A lower bound worked in full for NaBH, (3e, 4o)

The model geometry is Cs, with these bond lengths in Å: Na–B 2.42; B–H 1.23. Angle: H–B–Na 156°. H is the Coulomb Hamiltonian of 3 electrons in the 4 natural orbitals of a ²A′ CASSCF/def2-TZVP solution, with 7 inner orbitals (6 a′, 1 a″) kept full.

Orbitals (Cs labels; main atomic weights; outer means beyond the valence shells):
1 (a′): σ(B–H); H 1s 50%, B 2p 34%
2 (a′): B 2p
3 (a′): σ*(B–H); H 1s 48%, B 2p 30%
4 (a″): partly outer

With E_pq = Σ_σ a†_pσ a_qσ, and leaving out the constant energy of the nuclei and inner orbitals, H = Σ h_pq E_pq + ½ Σ (pq|rs)(E_pq E_rs − δ_qr E_ps). The integrals below, rounded to whole millihartrees (mEh), define this finite model, whose lower bounds say nothing about the continuum. Those not related to them by permutation symmetry are zero.
h₁₁ = −1444, h₂₂ = −857, h₃₃ = −682, h₄₄ = −668, h₁₃ = 6, h₂₃ = 14
(11|11) = 620, (22|22) = 357, (33|33) = 643, (44|44) = 578, (11|22) = 339, (11|33) = 607, (11|44) = 565, (22|33) = 351, (22|44) = 340, (33|44) = 542
(12|12) = 23, (13|13) = 148, (14|14) = 108, (23|23) = 18, (24|24) = 9, (34|34) = 39
(11|12) = −7, (11|13) = 41, (11|23) = −10, (12|13) = −6, (12|22) = 6, (12|23) = −16, (12|33) = −8, (12|44) = −4, (13|22) = −55, (13|23) = −7, (13|33) = 48, (14|24) = 1, (14|34) = −14, (22|23) = −2, (23|33) = −8, (23|44) = −7, (24|34) = −2

Enclose its lowest doublet energy E by a trial state and a certificate short enough to check.

Energy bounds are rounded outwards (lower ones down, upper ones up), and floors on eigenvalues and the certificate's constant are rounded down. Gaps come from the printed energies.

The determinant Φ with occupations |2100⟩ has E₀ = 2h₁₁ + h₂₂ + (11|11) + 2(11|22) − (12|12) = −2470. These orthogonal functions have its spin:
E₃₁²Φ/2, with coupling to Φ (13|13) = 148, lies −2h₁₁ + 2h₃₃ − (11|11) + (33|33) − 2(11|22) + 2(22|33) + (12|12) − (23|23) = 1576 above it
E₄₁²Φ/2, with coupling to Φ (14|14) = 108, lies −2h₁₁ + 2h₄₄ − (11|11) + (44|44) − 2(11|22) + 2(22|44) + (12|12) − (24|24) = 1526 above it
E₂₁E₃₂Φ, with squared norm 2 and coupling to Φ −h₁₃ − (11|13) + 2(12|23) − (13|22) = −24
On Φ and these, H − E₀ has the lower triangle [0; 148, 1576; 108, 39, 1526; −24, 17, 14, 1448]. The coefficients 1, −0.09, −0.07, 0.02 give E ≤ −2470 − 21.5068/1.0138 ≤ −2491.21. Full CI, which is numerically exact, gives E ≤ −2491.514, so the correlation energy E₀ − E is 21.514 mEh.

On 3 electrons, H is a sum over pairs of K = (h + h′)/2 + v, where h and h′ act on the pair's two electrons and v is their repulsion. A doublet has on average 1.5 singlet and 1.5 triplet pairs. Each costs at least K's lowest eigenvalue for its spin (the D condition). The normalized pair 11 has 2×(−1444)/2 + 620 = −824.0, and 12 has (−1444 − 857)/2 + 339 ± 23. Here are K's blocks, as rounded lower triangles, each with a floor on its eigenvalues that was proved by exact elimination.
Singlet 11, 12, 13, 22, 23, 33, 44: [−824.0; −9.9, −788.5; 62.2, −9.0, −308.0; 23.0, 8.5, −22.6, −500.0; −8.5, −68.0, −15.0, 7.1, −400.5; 148.0, −9.9, 72.1, 18.0, −1.4, −39.0; 108.0, 1.4, −19.8, 9.0, −2.8, 39.0, −90.0] ≥ −870.9
Singlet 14, 24, 34: [−383.0; −3.0, −413.5; −11.0, −2.0, −94.0] ≥ −413.9
Triplet 12, 13, 23: [−834.5; 3.0, −604.0; 36.0, −1.0, −436.5] ≥ −837.8
Triplet 14, 24, 34: [−599.0; −5.0, −431.5; 17.0, 2.0, −172.0] ≥ −599.9
So E ≥ −1.5×870.9 − 1.5×837.8 ≥ −2563.1, a gap of 333% of the correlation energy.

Holes give the Q condition. The full shell has the Fock elements F₁₁ = −1444 + 620 + 2×339 − 23 + 2×607 − 148 + 2×565 − 108 = 1919, F₂₂ = −857 + 357 + 2×339 − 23 + 2×351 − 18 + 2×340 − 9 = 1510, F₃₃ = −682 + 643 + 2×607 − 148 + 2×351 − 18 + 2×542 − 39 = 2756, F₄₄ = −668 + 578 + 2×565 − 108 + 2×340 − 9 + 2×542 − 39 = 2648, F₁₂ = −19, F₁₃ = 15 and F₂₃ = −22, and the energy tr(h + F) = 5182. Its 5 holes have −F for h and the same repulsion, and form 4 singlet and 6 triplet pairs.
Singlet 11, 12, 13, 22, 23, 33, 44: [−339.5; −3.2, −495.3; 52.7, −10.5, −413.8; 23.0, 15.2, −22.6, −398.0; −8.5, −74.8, −10.3, 4.9, −697.5; 148.0, −9.9, 62.6, 18.0, −3.5, −735.0; 108.0, 1.4, −19.8, 9.0, −2.8, 39.0, −746.0] ≥ −792.8
Singlet 14, 24, 34: [−468.8; 1.8, −690.5; −17.8, −3.5, −770.0] ≥ −771.2
Triplet 12, 13, 23: [−541.3; 1.5, −709.8; 42.8, 3.8, −733.5] ≥ −743.0
Triplet 14, 24, 34: [−684.8; −0.3, −708.5; 10.3, 0.5, −848.0] ≥ −848.7
So E ≥ 5182 − 4×792.8 − 6×848.7 = −3081.4, a gap of 2742%.

Subtracting squares first does better. Let γ_pq = ⟨E_pq⟩ and Γ_pq,rs = Σ_στ ⟨a†_pσ a†_qτ a_sτ a_rσ⟩ = Γ_qp,sr = Γ_rs,pq in a real state, so that ⟨H⟩ = Σ h_pq γ_pq + ½ Σ (pr|qs) Γ_pq,rs. ‖B‖² is ⟨B†B⟩ summed over any spin components, P†_pq = a†_p↑a†_q↓ + a†_q↑a†_p↓ (one term if p = q), and σ_pq = a†_p σ a_q with Pauli's matrices.
s₁ = ‖σ₁₃ − 0.29σ₁₁ − 0.09σ₃₁ + 0.05σ₂₂‖² = 0.2766γ₁₁ + 0.0075γ₂₂ + 3γ₃₃ − 1.74γ₁₃ − 0.2523Γ₁₁,₁₁ + 0.029Γ₁₂,₁₂ + 0.058Γ₁₂,₂₁ − 2.0162Γ₁₃,₁₃ − 1.0081Γ₁₃,₃₁ − 0.0075Γ₂₂,₂₂ + 1.5834Γ₁₁,₁₃ + 0.54Γ₁₁,₃₃ − 0.182Γ₁₂,₂₃ − 0.091Γ₁₂,₃₂
s₂ = ‖P†₁₁ − 0.57P†₁₂ + 0.12P†₃₃‖² = 1.6642 − 1.3249γ₁₁ − 0.3249γ₂₂ − 0.0144γ₃₃ + 1.14γ₁₂ + 0.5Γ₁₁,₁₁ + 0.3249Γ₁₂,₁₂ + 0.3249Γ₁₂,₂₁ + 0.0072Γ₃₃,₃₃ − 1.14Γ₁₁,₁₂ + 0.12Γ₁₁,₃₃ − 0.1368Γ₁₂,₃₃
s₃ = ‖σ₁₄ − 0.07σ₄₁‖² = 0.0147γ₁₁ + 3γ₄₄ − 2.0098Γ₁₄,₁₄ − 1.0049Γ₁₄,₄₁ + 0.42Γ₁₁,₄₄
s₄ = ‖σ₁₁ + 0.29σ₁₃ − 0.03σ₃₁ + 0.02σ₂₂‖² = 3.0027γ₁₁ + 0.0012γ₂₂ + 0.2523γ₃₃ + 1.74γ₁₃ − 3Γ₁₁,₁₁ − 0.04Γ₁₂,₁₂ − 0.08Γ₁₂,₂₁ − 0.17Γ₁₃,₁₃ − 0.085Γ₁₃,₃₁ − 0.0012Γ₂₂,₂₂ − 1.56Γ₁₁,₁₃ + 0.0522Γ₁₁,₃₃ − 0.0208Γ₁₂,₂₃ − 0.0104Γ₁₂,₃₂
s₅ = ‖P†₁₁ + 0.09P†₃₃ + 0.07P†₄₄ − 0.01P†₂₃‖² = 1.0132 − γ₁₁ − 0.0001γ₂₂ − 0.0082γ₃₃ − 0.0049γ₄₄ + 0.0018γ₂₃ + 0.5Γ₁₁,₁₁ + 0.0001Γ₂₃,₂₃ + 0.0001Γ₂₃,₃₂ + 0.00405Γ₃₃,₃₃ + 0.00245Γ₄₄,₄₄ − 0.02Γ₁₁,₂₃ + 0.09Γ₁₁,₃₃ + 0.07Γ₁₁,₄₄ − 0.0018Γ₂₃,₃₃ − 0.0014Γ₂₃,₄₄ + 0.0063Γ₃₃,₄₄
s₆ = ‖P†₁₁ + 0.24P†₂₂ + 0.09P†₃₃ + 0.07P†₄₄‖² = 1.0706 − γ₁₁ − 0.0576γ₂₂ − 0.0081γ₃₃ − 0.0049γ₄₄ + 0.5Γ₁₁,₁₁ + 0.0288Γ₂₂,₂₂ + 0.00405Γ₃₃,₃₃ + 0.00245Γ₄₄,₄₄ + 0.24Γ₁₁,₂₂ + 0.09Γ₁₁,₃₃ + 0.07Γ₁₁,₄₄ + 0.0216Γ₂₂,₃₃ + 0.0168Γ₂₂,₄₄ + 0.0063Γ₃₃,₄₄

In ⟨H⟩ − 149s₁ − 23.8s₂ − 153.2s₃ − 48.6s₄ − 403s₅ − 84s₆, these coefficients change:
constant: −1.6642×23.8 − 1.0132×403 − 1.0706×84 ≥ −537.86
γ₁₁: −1444 − 0.2766×149 + 1.3249×23.8 − 0.0147×153.2 − 3.0027×48.6 + 403 + 84 ≈ −1114.86
γ₂₂: −857 − 0.0075×149 + 0.3249×23.8 − 0.0012×48.6 + 0.0001×403 + 0.0576×84 ≈ −845.56
γ₃₃: −682 − 3×149 + 0.0144×23.8 − 0.2523×48.6 + 0.0082×403 + 0.0081×84 ≈ −1136.93
γ₄₄: −668 − 3×153.2 + 0.0049×403 + 0.0049×84 ≈ −1125.21
γ₁₂: −1.14×23.8 ≈ −27.13
γ₁₃: 12 + 1.74×149 − 1.74×48.6 ≈ 186.7
γ₂₃: 28 − 0.0018×403 ≈ 27.27
Γ₁₁,₁₁: 310 + 0.2523×149 − 0.5×23.8 + 3×48.6 − 0.5×403 − 0.5×84 ≈ 237.99
Γ₁₂,₁₂: 339 − 0.029×149 − 0.3249×23.8 + 0.04×48.6 ≈ 328.89
Γ₁₂,₂₁: 23 − 0.058×149 − 0.3249×23.8 + 0.08×48.6 ≈ 10.51
Γ₁₃,₁₃: 607 + 2.0162×149 + 0.17×48.6 ≈ 915.68
Γ₁₃,₃₁: 148 + 1.0081×149 + 0.085×48.6 ≈ 302.34
Γ₁₄,₁₄: 565 + 2.0098×153.2 ≈ 872.9
Γ₁₄,₄₁: 108 + 1.0049×153.2 ≈ 261.95
Γ₂₂,₂₂: 178.5 + 0.0075×149 + 0.0012×48.6 − 0.0288×84 ≈ 177.26
Γ₂₃,₂₃: 351 − 0.0001×403 ≈ 350.96
Γ₂₃,₃₂: 18 − 0.0001×403 ≈ 17.96
Γ₃₃,₃₃: 321.5 − 0.0072×23.8 − 0.00405×403 − 0.00405×84 ≈ 319.36
Γ₄₄,₄₄: 289 − 0.00245×403 − 0.00245×84 ≈ 287.81
Γ₁₁,₁₂: −14 + 1.14×23.8 ≈ 13.13
Γ₁₁,₁₃: 82 − 1.5834×149 + 1.56×48.6 ≈ −78.11
Γ₁₁,₂₂: 23 − 0.24×84 = 2.84
Γ₁₁,₂₃: −12 + 0.02×403 = −3.94
Γ₁₁,₃₃: 148 − 0.54×149 − 0.12×23.8 − 0.0522×48.6 − 0.09×403 − 0.09×84 ≈ 18.32
Γ₁₁,₄₄: 108 − 0.42×153.2 − 0.07×403 − 0.07×84 ≈ 9.57
Γ₁₂,₂₃: −32 + 0.182×149 + 0.0208×48.6 ≈ −3.87
Γ₁₂,₃₂: −110 + 0.091×149 + 0.0104×48.6 ≈ −95.94
Γ₁₂,₃₃: −14 + 0.1368×23.8 ≈ −10.74
Γ₂₂,₃₃: 18 − 0.0216×84 ≈ 16.19
Γ₂₂,₄₄: 9 − 0.0168×84 ≈ 7.59
Γ₂₃,₃₃: −16 + 0.0018×403 ≈ −15.27
Γ₂₃,₄₄: −4 + 0.0014×403 ≈ −3.44
Γ₃₃,₄₄: 39 − 0.0063×403 − 0.0063×84 ≈ 35.93
Sharing each, unrounded, among its equal moments gives new integrals, and a new K.
Singlet 11, 12, 13, 22, 23, 33, 44: [−638.88; −0.31, −640.81; 10.77, −9.18, 92.11; 2.84, −1.11, −22.63, −491.05; −2.79, −3.23, −21.78, 6.81, −622.33; 18.32, −7.60, 133.89, 16.19, −1.16, −498.22; 9.57, 1.41, −19.80, 7.59, −2.43, 35.93, −549.60] ≥ −641.92
Singlet 14, 24, 34: [14.81; −9.78, −636.39; 32.67, −2.18, −550.07] ≥ −636.58
Triplet 12, 13, 23: [−661.84; 2.82, −512.56; −0.64, −7.78, −658.25] ≥ −661.97
Triplet 14, 24, 34: [−509.09; −11.78, −654.39; 60.67, 1.82, −628.07] ≥ −660.55
So E ≥ −537.86 − 1.5×641.92 − 1.5×661.97 ≥ −2493.70, a gap of 10%, and with the short trial state −2493.70 ≤ E ≤ −2491.21.

What each square buys, with the weights optimized afresh each time:
square | E ≥ with those up to it | E ≥ with all but it
s₁ | −2522.5 | −2526.4
s₂ | −2511.5 | −2506.4
s₃ | −2502.9 | −2497.5
s₄ | −2502.7 | −2502.9
s₅ | −2496.2 | −2499.8
s₆ | −2493.7 | −2496.2

A semidefinite program over all squares of aa, a†a† and a†a (DQG) certifies −2492.041 (a gap of 2.4%, in 0.02 s). Adding T1 and T2′, the sums of two squares of cubic operators whose three-electron terms cancel, gives −2491.515 (exact but for rounding).